Spectral gap of a quantum graph with twelve vertices and 19 wires

The wires are AB, CE, CF, DE, FI, GL, HJ of length 1; AD, AK, BF, EI, EJ, GH, HI, IJ of length 2; BC, DF, EG, FH of length 4. The Hamiltonian is −d²/dx², with ψ continuous and outgoing slopes that add up to zero at each vertex, so λ₁ = 0. Bound the gap λ₂. Which wire's length matters most?

Bounds are rounded outwards (lower ones down, upper ones up). Percentages and ratios come from the printed bounds.

Cutting AK or GL disconnects the graph, so rearrangement compares it only with an interval of the same length 39 (Nicaise): λ₂ ≥ π²/1521 ≥ 0.00648.

From above, take ψ linear on each wire, with A = 8, B = 7, C = 1, D = 3, E = −1, F = 1, G = −9, H = −5, I = −2, J = −4, K = 11, L = −10.

wire | ℓ | ∫ψ′² | ∫ψ | ∫ψ²
AB | 1 | 1 | 15/2 | 169/3
AD | 2 | 25/2 | 11 | 194/3
AK | 2 | 9/2 | 19 | 182
BC | 4 | 9 | 16 | 76
BF | 2 | 18 | 8 | 38
CE | 1 | 4 | 0 | 1/3
CF | 1 | 0 | 1 | 1
DE | 1 | 16 | 1 | 7/3
DF | 4 | 1 | 8 | 52/3
EG | 4 | 16 | −20 | 364/3
EI | 2 | 1/2 | −3 | 14/3
EJ | 2 | 9/2 | −5 | 14
FH | 4 | 9 | −8 | 28
FI | 1 | 9 | −1/2 | 1
GH | 2 | 8 | −14 | 302/3
GL | 1 | 1 | −19/2 | 271/3
HI | 2 | 9/2 | −7 | 26
HJ | 1 | 1 | −9/2 | 61/3
IJ | 2 | 2 | −6 | 56/3
all | 39 | 243/2 | −6 | 863

With its mean removed, λ₂ ≤ (243/2)/(863 − (−6)²/39) = 3159/22414 ≤ 0.1410.

On all such functions, ∫ψ′² − 0.138∫ψ² has the diagonal (1.77, 1.428, 1.974, 1.428, 2.79, 2.448, 1.428, 1.836, 2.178, 1.77, 0.408, 0.954) and the off-diagonals −1.023 for ℓ = 1, −0.546 for ℓ = 2 and −0.342 for ℓ = 4. Of its pivots 1.77, 0.837, 1.83, 1.13, 1.16, −0.592, 1.58, 1.97, 5.77, 1.77, 0.148, 0.014, one is negative, so these functions' gap exceeds 0.138. The rest of a general ψ vanishes at the vertices, adds its energy without a cross term, and costs at least π²/16. By Cauchy–Schwarz, 1/λ₂ ≤ 1/0.138 + 16/π², so λ₂ ≥ 0.1127. Dividing the wires into equal elements, the same two arguments give:

length | nodes | lower | upper | width/upper | time
1 | 32 | 0.1293 | 0.1311 | 1.4% | 2 ms
1/2 | 71 | 0.12958 | 0.13002 | 0.34% | 4 ms
1/4 | 149 | 0.12964 | 0.12975 | 0.085% | 10 ms
1/8 | 305 | 0.129656 | 0.129684 | 0.022% | 70 ms

On a wire of length ℓ, a solution of energy k² is fixed by its end values, which allows an exact count. The number of levels below k² is Σ⌊kℓ/π⌋ plus the number of negative Gaussian pivots of the vertex matrix with diagonal Σ cot kℓ and off-diagonals −1/sin kℓ.

Here every kℓ is below π, so only the pivots count.

k | pivots, A to L | count
0.36008 | 4.94, 2.30, 5.00, 3.10, 3.10, −2.54, 4.20, 5.22, 13.1, 4.62, 0.414, 0.00011 | 1
0.36009 | 4.94, 2.30, 5.00, 3.10, 3.10, −2.55, 4.20, 5.22, 13.1, 4.62, 0.414, −0.00010 | 2

The count alone gives 0.1296576 ≤ λ₂ ≤ 0.1296649, and its lower bound is 20 times the first one.

Shortening a wire cannot lower λ₂. Here each in turn loses a length of 1/2.

wire | trial ψ at its vertices | new λ₂ ≥ | new λ₂ ≤ | change of midpoint
EG | −1, −9 | 0.13501 | 0.13502 | +4.1%
BC | 7, 1 | 0.13263 | 0.13264 | +2.3%
BF | 7, 1 | 0.13530 | 0.13531 | +4.4%
FH | 1, −5 | 0.13161 | 0.13162 | +1.5%
AD | 8, 3 | 0.13559 | 0.13560 | +4.6%
DE | 3, −1 | 0.13711 | 0.13712 | +5.7%
GH | −9, −5 | 0.13534 | 0.13535 | +4.4%
AK | 8, 11 | 0.13648 | 0.13649 | +5.3%
EJ | −1, −4 | 0.13131 | 0.13132 | +1.3%
FI | 1, −2 | 0.13472 | 0.13473 | +3.9%
HI | −5, −2 | 0.13212 | 0.13213 | +1.9%
CE | 1, −1 | 0.13226 | 0.13227 | +2.0%
DF | 3, 1 | 0.13027 | 0.13029 | +0.48%
IJ | −2, −4 | 0.13067 | 0.13068 | +0.78%
AB | 8, 7 | 0.13437 | 0.13438 | +3.6%
EI | −1, −2 | 0.12996 | 0.12998 | +0.24%
GL | −9, −10 | 0.13537 | 0.13538 | +4.4%
HJ | −5, −4 | 0.13213 | 0.13214 | +1.9%
CF | 1, 1 | 0.12988 | 0.12989 | +0.17%

Among these, the largest rise is 5.7%, for DE.